A waveguide of width 4 with one bulge

x | 0 | 1 | 5 | 8 | 12 | 16 | 17 | 20 | 24 | 26
ceiling | 4 | 5 | 3 | 5 | 4 | 5 | 3 | 2 | 3 | 2
floor | 0 | 1 | 1 | 2 | 1 | 0 | −1 | −1 | 0 | −2

Two hard walls run straight between these heights, and level beyond them. Bound the eigenvalues λₙ of −∇² below the continuum.

Bounds are rounded outwards (lower ones down, upper ones up).

The continuum's edge is π²/16 = 0.6168503. A cross-section of width w costs at least V = π²/w², so the lowest level of −f″ + Vf is a lower bound. Trial states f(x) times the local transverse ground state instead see W = V + (π²(a² + ab + b²)/3 + (a − b)²/4)/w², where a and b are the floor's and ceiling's slopes. So every level of −f″ + Wf is an upper bound (Born–Huang).

x | w | a, b | Ww²
0 to 1 | 4 | 1, 1 | 2π² = 19.74
1 to 5 | 4 to 2 | 0, −1/2 | 13π²/12 + 1/16 = 10.75
5 to 8 | 2 to 3 | 1/3, 2/3 | 34π²/27 + 1/36 = 12.46
8 to 12 | 3 | −1/4, −1/4 | 17π²/16 = 10.49
12 to 16 | 3 to 5 | −1/4, 1/4 | 49π²/48 + 1/16 = 10.14
16 to 17 | 5 to 4 | −1, −2 | 10π²/3 + 1/4 = 33.15
17 to 20 | 4 to 3 | 0, −1/3 | 28π²/27 + 1/36 = 10.26
20 to 24 | 3 | 1/4, 1/4 | 17π²/16 = 10.49
24 to 26 | 3 to 4 | −1, −1/2 | 19π²/12 + 1/16 = 15.69

At the energy edge − κ², the solution that decays on the left starts with f′/f = κ. By Sturm, a level lies lower exactly if f has a node or ends with f′/f < −κ. In unit steps, integrate with each step's least V at κ = 0.083, and with its largest W at κ = 0. The integration carries unrounded values.

to x | w there | least V | f′/f | largest W | f′/f
1 | 4 | 0.617 | 0.083 | 1.234 | 0.515
2 | 7/2 | 0.617 | 0.083 | 0.878 | 0.512
3 | 3 | 0.806 | 0.248 | 1.195 | 0.698
4 | 5/2 | 1.097 | 0.550 | 1.721 | 1.000
5 | 2 | 1.579 | 0.910 | 2.689 | 1.411
6 | 7/3 | 1.813 | 1.074 | 3.114 | 1.573
7 | 8/3 | 1.388 | 0.912 | 2.288 | 1.312
8 | 3 | 1.097 | 0.745 | 1.752 | 1.092
9 | 3 | 1.097 | 0.709 | 1.165 | 0.808
10 | 3 | 1.097 | 0.700 | 1.165 | 0.755
11 | 3 | 1.097 | 0.698 | 1.165 | 0.744
12 | 3 | 1.097 | 0.698 | 1.165 | 0.741
13 | 7/2 | 0.806 | 0.533 | 1.126 | 0.720
14 | 4 | 0.617 | 0.352 | 0.828 | 0.548
15 | 9/2 | 0.487 | 0.164 | 0.634 | 0.366
16 | 5 | 0.395 | −0.058 | 0.501 | 0.177
17 | 4 | 0.395 | −0.309 | 2.072 | 1.055
18 | 11/3 | 0.617 | −0.437 | 0.763 | 0.596
19 | 10/3 | 0.734 | −0.547 | 0.924 | 0.567
20 | 3 | 0.888 | −0.586 | 1.140 | 0.683
21 | 3 | 1.097 | −0.336 | 1.165 | 0.727
22 | 3 | 1.097 | 0.120 | 1.165 | 0.737
23 | 3 | 1.097 | 0.490 | 1.165 | 0.740
24 | 3 | 1.097 | 0.640 | 1.165 | 0.740
25 | 7/2 | 0.806 | 0.514 | 1.743 | 1.017
26 | 4 | 0.617 | 0.344 | 1.281 | 0.851

The first ends above −0.083 with no node, so no level is below 0.6099. The second fails to show binding. These and finer steps give these levels, where with V only the first is a bound:

step | levels with V | with W
1 | 0.61099 | unbound
1/4 | unbound | unbound
1/32 | unbound | unbound

Neumann cuts at x = 0 and 26 leave level 1 at or above 0.8010, so no level lies below the edge.